Intermediate Hamiltonians for the arctan-regularized Coulomb potential in two dimensions

In the continuum in two dimensions, H = −½∇² + V(r) in atomic units, with V(r) = −arctan(0.05r)/r. Bound the lowest level E with |m| = 1 and with |m| = 2, by splitting off a solvable Coulomb Hamiltonian H₀ and projecting the rest on N functions. Errors, in brackets, are relative to the binding energy.

Bounds are rounded outwards (lower ones down, upper ones up), and the Sturmians' κ and Z in the safe direction. Errors come from the printed numbers; those marked "under" are worst cases, rounded up.

Write H = H₀ + W with W > 0. By Cauchy–Schwarz, W ≥ Σ|i⟩(B⁻¹)ᵢⱼ⟨j| for any N functions, where Bᵢⱼ = ⟨i|1/W|j⟩. Bazley takes H₀'s lowest eigenstates, so the levels are bounded below by those of an N×N matrix, but capped at the first level of H₀ that is left out. Ritz's upper bound uses ⟨i|W|j⟩ in place of B⁻¹. Integrals and eigenvalues are enclosed in interval arithmetic, and errors are measured from the middle of a validated node count's interval. The tables give that matrix's lowest eigenvalue, the cap, and the resulting bounds.

For |m| = 1, −0.0353926081 < E < −0.0353926080, and the next level is between −0.02619375 and −0.02619373. The base potential −1.6/r leaves W = 1.6/r − arctan(0.05r)/r. H₀'s levels begin −128/225, −0.2048 and −128/1225, and its first two reduced radial functions are r^(3/2) e^(−16r/15) and (1 − 32r/75)r^(3/2) e^(−16r/25). In the first, ⟨1/W⟩ ≈ 1.265298, whose inverse 0.790328 replaces ⟨W⟩ ≈ 1.08796. For N = 2, with normalized functions, B ≈ [[1.265298, −0.5239623], [−0.5239623, 4.390000]] and B⁻¹ ≈ [[0.831420, 0.0992330], [0.0992330, 0.239634]].
N | matrix's lowest | cap | lower | Ritz | lower, next level
1 | 0.2214 | −0.2048 | −0.205 (479%) | 0.520 (1570%) | −0.205 (683%)
2 | −0.00234 | −128/1225 | −0.1045 (195%) | 0.0139 (139%) | −0.1045 (299%)
3 | −0.03110 | −128/2025 | −0.0633 (79%) | −0.0279 (21%) | −0.0633 (142%)
4 | −0.035263 | −128/3025 | −0.0424 (20%) | −0.03490 (1.4%) | −0.0424 (62%)
6 | −0.03539595 | −128/5625 | −0.0353960 (0.0096%) | −0.0353894 (0.0091%) | −0.0261976 (0.015%)
The cap sets the lower bound on E at N = 1, 2, 3 and 4.

The deeper base −1.9/r, tuned for N = 6, has the levels −361/450, −0.2888 and −361/2450. In its lowest state, ⟨1/W⟩ ≈ 0.876816, whose inverse 1.14049 replaces ⟨W⟩ ≈ 1.55457. For N = 2, with normalized functions, B ≈ [[0.876816, −0.350423], [−0.350423, 2.90560]] and B⁻¹ ≈ [[1.19824, 0.144511], [0.144511, 0.361591]].
N | matrix's lowest | cap | lower | Ritz | lower, next level
1 | 0.3383 | −0.2888 | −0.289 (717%) | 0.753 (2230%) | −0.289 (1000%)
2 | 0.01760 | −361/2450 | −0.148 (318%) | 0.0392 (211%) | −0.148 (465%)
3 | −0.02594 | −361/4050 | −0.0892 (152%) | −0.0215 (39%) | −0.0892 (241%)
4 | −0.03439 | −361/6050 | −0.0597 (69%) | −0.0335 (5.3%) | −0.0597 (128%)
6 | −0.03539488 | −361/11250 | −0.0353949 (0.0065%) | −0.0353904 (0.0062%) | −0.0321 (23%)
The cap sets the lower bound on E at N = 1, 2, 3 and 4.

Bound Coulomb states are not complete, but the Sturmians Sₙ, which are r^(3/2) e^(−κr) times Laguerre polynomials orthonormal in the weight 1/r, are. With a base −Z/r, they make H₀ + ½κ² diagonal, with entries κ(n + 1.5) − Z for n = 0, 1, …. Projecting W on Sₙ/r then proves E ≥ −½κ² if that diagonal plus B⁻¹ is positive, and no omitted entry is negative. Any Z ≥ 1.6 keeps W positive, and Z is taken about as large as the omitted entries allow. The Ritz column uses its own κ, at which −½κ² is its result, with a safety margin of 0.00002%. For N = 1, κ = 0.64 and Z = 1.6 give the entries −0.64 and 0, and B⁻¹ ≈ 1.48089 lifts the first to 0.84. For N = 2, κ = 0.458 and Z = 1.6 give the entries −0.913, −0.455 and 0.003. Then B ≈ [[0.697699, −0.0469012], [−0.0469012, 0.757301]], and the sum [[0.526275, 0.0891372], [0.0891372, 0.870999]] has determinant 0.45.
N | κ | Z | lower | Sturmian Ritz | time
1 | 0.64 | 1.6 | −0.205 (479%) | −0.0231 (35%) | 70 ms
2 | 0.458 | 1.6 | −0.1049 (196%) | −0.0322 (9.0%) | 0.2 s
3 | 0.356 | 1.6 | −0.0634 (79%) | −0.03490 (1.4%) | 0.3 s
4 | 0.291 | 1.6 | −0.0424 (20%) | −0.035364 (0.081%) | 0.4 s
6 | 0.2660549119 | 1.99 | −0.03539260808 (under 3×10⁻⁷%) | −0.0353925995 (0.000024%) | 0.8 s
From below, six Sturmians beat the best result with six bound states.

For |m| = 2, −0.0296980869 < E < −0.0296980867, and the next level is between −0.02244475 and −0.02244474. With the base −1.6/r, H₀'s levels begin −0.2048, −128/1225 and −128/2025, and its first two reduced radial functions are r^(5/2) e^(−16r/25) and (1 − 32r/175)r^(5/2) e^(−16r/35). In the first, ⟨1/W⟩ ≈ 3.527628, whose inverse 0.283477 replaces ⟨W⟩ ≈ 0.360605. For N = 2, with normalized functions, B ≈ [[3.527628, −1.514413], [−1.514413, 9.728402]] and B⁻¹ ≈ [[0.303778, 0.0472889], [0.0472889, 0.110153]].
N | matrix's lowest | cap | lower | Ritz | lower, next level
1 | 0.0787 | −128/1225 | −0.1045 (252%) | 0.156 (625%) | −0.1045 (366%)
2 | −0.01411 | −128/2025 | −0.0633 (113%) | −0.0048 (84%) | −0.0633 (182%)
3 | −0.02823 | −128/3025 | −0.0424 (43%) | −0.0265 (11%) | −0.0424 (89%)
4 | −0.02969546 | −128/4225 | −0.03030 (2.0%) | −0.029623 (0.25%) | −0.0303 (35%)
6 | −0.029698197 | −128/7225 | −0.02969820 (0.00038%) | −0.029698000 (0.00029%) | −0.0224459 (0.0051%)
The cap sets the lower bound on E at N = 1, 2, 3 and 4.

The deeper base −2/r, tuned for N = 6, has the levels −0.32, −8/49 and −8/81. In its lowest state, ⟨1/W⟩ ≈ 2.103655, whose inverse 0.475363 replaces ⟨W⟩ ≈ 0.590657. For N = 2, with normalized functions, B ≈ [[2.103655, −0.8250161], [−0.8250161, 5.302803]] and B⁻¹ ≈ [[0.506253, 0.0787634], [0.0787634, 0.200834]].
N | matrix's lowest | cap | lower | Ritz | lower, next level
1 | 0.1554 | −8/49 | −0.164 (452%) | 0.271 (1010%) | −0.164 (631%)
2 | 0.00360 | −8/81 | −0.0988 (233%) | 0.0173 (158%) | −0.0988 (340%)
3 | −0.02362 | −8/121 | −0.0662 (123%) | −0.0205 (31%) | −0.0662 (195%)
4 | −0.029130 | −8/169 | −0.0474 (60%) | −0.0286 (3.7%) | −0.0474 (111%)
6 | −0.0296981034 | −8/289 | −0.029698104 (0.000058%) | −0.029698063 (0.000080%) | −0.0277 (23%)
The cap sets the lower bound on E at N = 1, 2, 3 and 4.

With Sturmians, the entries are κ(n + 2.5) − Z. For N = 1, κ = 0.458 and Z = 1.6 give the entries −0.455 and 0.003, and B⁻¹ ≈ 1.32764 lifts the first to 0.87. For N = 2, κ = 0.356 and Z = 1.6 give the entries −0.71, −0.354 and 0.002. Then B ≈ [[0.797328, −0.0914642], [−0.0914642, 0.890292]], and the sum [[0.559146, 0.130386], [0.130386, 0.782622]] has determinant 0.42.
N | κ | Z | lower | Sturmian Ritz | time
1 | 0.458 | 1.6 | −0.1049 (253%) | −0.0214 (28%) | 80 ms
2 | 0.356 | 1.6 | −0.0634 (113%) | −0.0278 (6.4%) | 0.2 s
3 | 0.291 | 1.6 | −0.0424 (43%) | −0.02947 (0.77%) | 0.4 s
4 | 0.2462 | 1.6 | −0.03031 (2.1%) | −0.0296916 (0.022%) | 0.6 s
6 | 0.2437133021 | 2.07 | −0.02969808682 (under 5×10⁻⁷%) | −0.0296980806 (0.000021%) | 1.0 s
From below, six Sturmians beat the best result with six bound states.